Weighted cluster bounds for the extended Hubbard model on a chain with four-rings and three sites per cell at n = 5/6

Spin-½ electrons move on an infinite one-dimensional lattice with sites A, B and C in each cell. Each cell's bonds, with the far end's cell offset in brackets, are of four types:
  α: A–C
  β: B–C
  γ: A–A(1)
  δ: C–C(1)
Coordination numbers are 3 for A, 1 for B, and 4 for C.

  H = Σ_bonds [−t T_ij + V n_i n_j] + Σ_sites U d_i,

with T_ij = Σ_σ (c†_iσ c_jσ + h.c.), n_i = n_i↑ + n_i↓ and d_i = n_i↑ n_i↓. Here t = 1, V = 0.5 and U = 8. There are n = 5/6 electrons per site, or 5/2 per cell, and e is the ground-state energy per site. How well do clusters of 2 to 7 sites bound e from below?

Bounds are rounded outwards (lower ones down, upper ones up), and levels are rounded down unless marked “about”. Unless stated otherwise, gaps and percentages come from the printed numbers.

Single bonds. Sharing each site's terms equally among its bonds writes H − μ Σ n_i, with μ = 1, as a sum of two-site operators h.
  α, 1 per cell (1 = A, 2 = C): h = −T_12 + 0.5 n_1 n_2 + (8/3) d_1 + 2 d_2 − (1/3) n_1 − 0.25 n_2. With N = 0 to 4 electrons the lowest levels are 0, −7/24 − (1/24)√577 ≥ −1.2926, −1.3726, 17/12 and 5.5.
  β, 1 per cell (1 = B, 2 = C): h = −T_12 + 0.5 n_1 n_2 + 8 d_1 + 2 d_2 − n_1 − 0.25 n_2. The levels are 0, −0.625 − 0.125√73 ≥ −1.6931, −1.6471, 4.125 − 0.125√505 ≥ 1.3159 and 9.5.
  γ, 1 per cell (1 = A, 2 = A): h = −T_12 + 0.5 n_1 n_2 + (8/3)(d_1 + d_2) − (1/3)(n_1 + n_2). The levels are 0, −4/3, 11/12 − (1/12)√745 ≥ −1.3579, 5/3 and 6.
  δ, 1 per cell (1 = C, 2 = C): h = −T_12 + 0.5 n_1 n_2 + 2(d_1 + d_2) − 0.25(n_1 + n_2). The levels are 0, −1.25, 0.75 − 0.25√73 ≥ −1.3861, 1.25 and 5.
A cell has ⟨Σ n_i⟩ = 2.5, so e ≥ [−1.3726 − 1.6931 − 1.3579 − 1.3861 + 1 × 2.5]/3 ≥ −1.1033.

Upper bounds come from trial states. Uncorrelated sites, filled at random so as to minimize just the on-site terms, have energy 25/54. A Hartree–Fock state in a doubled cell (local spins up to 0.48, a net spin of 0.08 per site, densities that differ by up to 0.31 on equivalent sites) gives e ≤ −0.1338. Matrix-product states of bond dimension 16, 40 and 100 give e ≤ −0.2217, −0.2468 and −0.2548. A gap is the distance from a lower bound to −0.2548, relative to the energy 25/54 + 0.2548 ≈ 0.7178 gained over the uncorrelated sites.

Anderson's clusters. Averaging a ground state over the lattice's symmetries keeps its energy and gives equivalent terms equal means. So if a cluster operator h has the same total coefficient, for each type of term, as one cell of H − μ Σ n_i, then 3e − 2.5μ = ⟨h⟩, which is at least the lowest level λ of h over all sectors of particle number and Sᶻ. Each bound has its own best μ, and a cluster's means refer to a mixture of the lowest states of h with the right density. Several clusters (I, II, …) may share h, and then their λ add. In equal sharing, each of them counts once for every symmetric copy that it has per cell. The table gives the lower bound on e when each total is shared equally, and when the shares are optimized. Sites are named by position, so B1 is site B of cell 1.
row | sites | shape | bonds | largest sector | equal weights | optimized | gap | seconds
(a) | A0 B0 C0; A0 C0 A1; A0 C0 C1 | path; path; path | 1α 1β; 1α 1γ; 1α 1δ | 9 | −0.9117 | −0.8326 | 80% | 0.2
(b) | A0 B0 C0; B0 C0 C1; A0 A1 A2 | path; path; path | 1α 1β; 1β 1δ; 2γ | 9 | −0.8739 | −0.8095 | 77% | 0.2
(c) | A0 C0 A1 C1; A0 B0 C0 A1 | 4-ring; path | 2α 1γ 1δ; 1α 1β 1γ | 36 | −0.7407 | −0.6765 | 59% | 0.3
(d) | A0 B0 C0 C1; A0 A1 C1 A2 | star; star | 1α 1β 1δ; 1α 2γ | 36 | −0.6628 | −0.5635 | 43% | 0.3
(e) | A0 B0 C0 A1 C1 | 4-ring, one dangling site | 2α 1β 1γ 1δ | 100 | −0.5666 | −0.5577 | 42% | 0.2
(f) | A0 B0 C0 A1 B1 C1 | 4-ring, two dangling sites | 2α 2β 1γ 1δ | 400 | −0.5307 | −0.5307 | 38% | 0.2
(g) | A0 C0 A1 B1 C1 C2 | 4-ring, two dangling sites | 2α 1β 1γ 2δ | 400 | −0.5335 | −0.4615 | 29% | 0.6
(h) | A0 C0 A1 B1 C1 A2 C2 | two 4-rings, one dangling site | 3α 1β 2γ 2δ | 1225 | −0.4438 | −0.3651 | 15% | 1

Number the sites as listed, from 1. Row (b) has bonds α 13, β 23 in I, β 12, δ 23 in II and γ 12 23 in III. Its optimized weights, at μ = 2.29, round to
  h on I = −T_13 − 0.38 T_23 + 3.04 d_1 + 3.16 d_2 + 2.76 d_3 + 0.5 n_1 n_3 + 0.43 n_2 n_3 − 0.53 n_1 − 1.19 n_2 − 1.01 n_3.
  h on II = −0.62 T_12 − T_23 + 4.84 d_1 + 2.8 d_2 + 2.44 d_3 + 0.07 n_1 n_2 + 0.5 n_2 n_3 − 1.1 n_1 − 0.66 n_2 − 0.62 n_3.
  h on III = −(T_12 + T_23)/2 + 2.17(d_1 + d_3)/2 + 2.79 d_2 + 0.5(n_1 n_2 + n_2 n_3)/2 − 0.97(n_1 + n_3)/2 − 0.79 n_2.
With 0, 1, 2, … electrons the lowest levels are about 0.00, −1.92, −2.991, −2.990, −0.74, 2.62, 7.22 on I; 0.00, −1.91, −3.128, −3.127, −0.70, 3.10, 7.60 on II; 0.00, −1.36, −2.035, −2.035, −1.36, 0.21, 3.44 on III. The proved minima give e ≥ [−2.9914 − 3.1278 − 2.0352 + 2.29 × 2.5]/3 = −0.8098. A separate certificate, not shown, has less rounded coefficients, and its own minima over all particle numbers give −0.8095.

Row (e) has bonds α 13 45, β 23, γ 14, δ 35. Its optimized weights, at μ = 2.82, round to
  h = −0.58 T_13 − 0.42 T_45 − T_23 − T_14 − T_35 + 4.91 d_1 + 3.09 d_4 + 8 d_2 + 5.66 d_3 + 2.34 d_5 + 1.31 n_1 n_3 − 0.81 n_4 n_5 + 0.5 n_2 n_3 + 0.5 n_1 n_4 + 0.5 n_3 n_5 − 2.48 n_1 − 0.34 n_4 − 2.82 n_2 − 2.63 n_3 − 0.19 n_5.
The levels are about 0.00, −4.02, −6.79, −8.27, −8.723, −8.722, −6.81, −4.30, 0.49, 6.68, 15.08. The proved minimum gives e ≥ [−8.7231 + 2.82 × 2.5]/3 = −0.5577.

Row (g) has bonds α 12 35, β 45, γ 13, δ 25 56. Its optimized weights, at μ = 2.34, round to
  h = −0.38 T_12 − 0.62 T_35 − T_45 − T_13 − 0.49 T_25 − 0.51 T_56 + 3.77 d_1 + 4.23 d_3 + 8 d_4 + 1.65 d_2 + 5.74 d_5 + 0.61 d_6 − 0.1 n_1 n_2 + 0.6 n_3 n_5 + 0.5 n_4 n_5 + 0.5 n_1 n_3 + 0.68 n_2 n_5 − 0.18 n_5 n_6 − 0.86 n_1 − 1.48 n_3 − 2.34 n_4 − 0.63 n_2 − 1.79 n_5 + 0.08 n_6.
The levels are about 0.00, −3.30, −5.61, −6.87, −7.235, −7.234, −7.05, −6.34, −4.70, −1.27, 3.65, 9.89, 17.96. The proved minimum gives e ≥ [−7.2351 + 2.34 × 2.5]/3 = −0.4617. A separate certificate with less rounded coefficients gives −0.4615.

Row (h) has bonds α 12 35 67, β 45, γ 13 36, δ 25 57. In its certificate, at μ = 2.57, h is the sum over rows of the coefficient times the average of the operators.
operators | equal share | mean at equal shares (uncertified) | optimized coefficient, rounded
T_ij on α bonds, total −1:
  T_12, T_67 | 2/3 | 0.70 | −0.3
  T_35 | 1/3 | 0.18 | −0.7
d_i on A, total 8:
  d_1, d_6 | 2/3 | 0.05 | 3.4
  d_3 | 1/3 | 0.06 | 4.6
d_i on C, total 8:
  d_2, d_7 | 2/3 | 0.03 | 2.07
  d_5 | 1/3 | 0.04 | 5.93
n_i n_j on α bonds, total 0.5:
  n_1 n_2, n_6 n_7 | 2/3 | 0.66 | −0.04
  n_3 n_5 | 1/3 | 0.46 | 0.54
n_i on A, total −2.57:
  n_1, n_6 | 2/3 | 0.86 | −0.95
  n_3 | 1/3 | 0.82 | −1.62
n_i on C, total −2.57:
  n_2, n_7 | 2/3 | 0.82 | −0.67
  n_5 | 1/3 | 0.59 | −1.9
The terms that leave no choice add −T_45 − (T_13 + T_36)/2 − (T_25 + T_57)/2 + 8 d_4 + 0.5 n_4 n_5 + 0.5(n_1 n_3 + n_3 n_6)/2 + 0.5(n_2 n_5 + n_5 n_7)/2 − 2.57 n_4.
The levels are about 0.00, −3.47, −5.70, −6.80, −7.31, −7.519, −7.521, −7.39, −6.53, −5.35, −4.01, −2.00, 2.49, 8.59, 16.58. The proved minimum gives e ≥ [−7.5212 + 2.57 × 2.5]/3 = −0.3654. A separate certificate with less rounded coefficients gives −0.3651. Equal weights let ⟨T_12⟩ exceed ⟨T_35⟩ by 0.52, and the optimum brings both to about 0.52.

Reweighting (h) gains 0.0787, or 42% of its gap at equal weights. By the unrounded bounds of separate runs, reweighting only T_ij gives 21% of that gain, only n_i gives 15%, only n_i n_j gives 9% and only d_i gives 3%. Reweighting all but T_ij gives 54%, all but n_i gives 87%, all but n_i n_j gives 98% and all but d_i gives 44%.

The gap 0.1103 of (h) splits among the terms of H by the difference of their uncertified means:
term | coefficient per site | mean in the bound | in the best trial state | part of the gap
T_ij on α bonds | −1/3 | 0.5158 | 0.5248 | −0.003
T_ij on β bonds | −1/3 | 0.8158 | 0.6931 | 0.041
T_ij on γ bonds | −1/3 | 0.9638 | 0.7196 | 0.081
T_ij on δ bonds | −1/3 | 0.7118 | 0.6176 | 0.031
d_i on A | 8/3 | 0.0434 | 0.0321 | −0.030
d_i on B | 8/3 | 0.0205 | 0.0171 | −0.009
d_i on C | 8/3 | 0.0348 | 0.0316 | −0.009
n_i n_j on α bonds | 1/6 | 0.5579 | 0.5506 | −0.001
n_i n_j on β bonds | 1/6 | 0.6401 | 0.6553 | 0.003
n_i n_j on γ bonds | 1/6 | 0.5908 | 0.6146 | 0.004
n_i n_j on δ bonds | 1/6 | 0.4562 | 0.4693 | 0.002

Result: −0.3651 ≤ e ≤ −0.2548, a gap of 15%. The lower bound comes from the separate certificate for row (h). The best mean-field energy found, −0.1338, is too high by 0.1210 to 0.2313.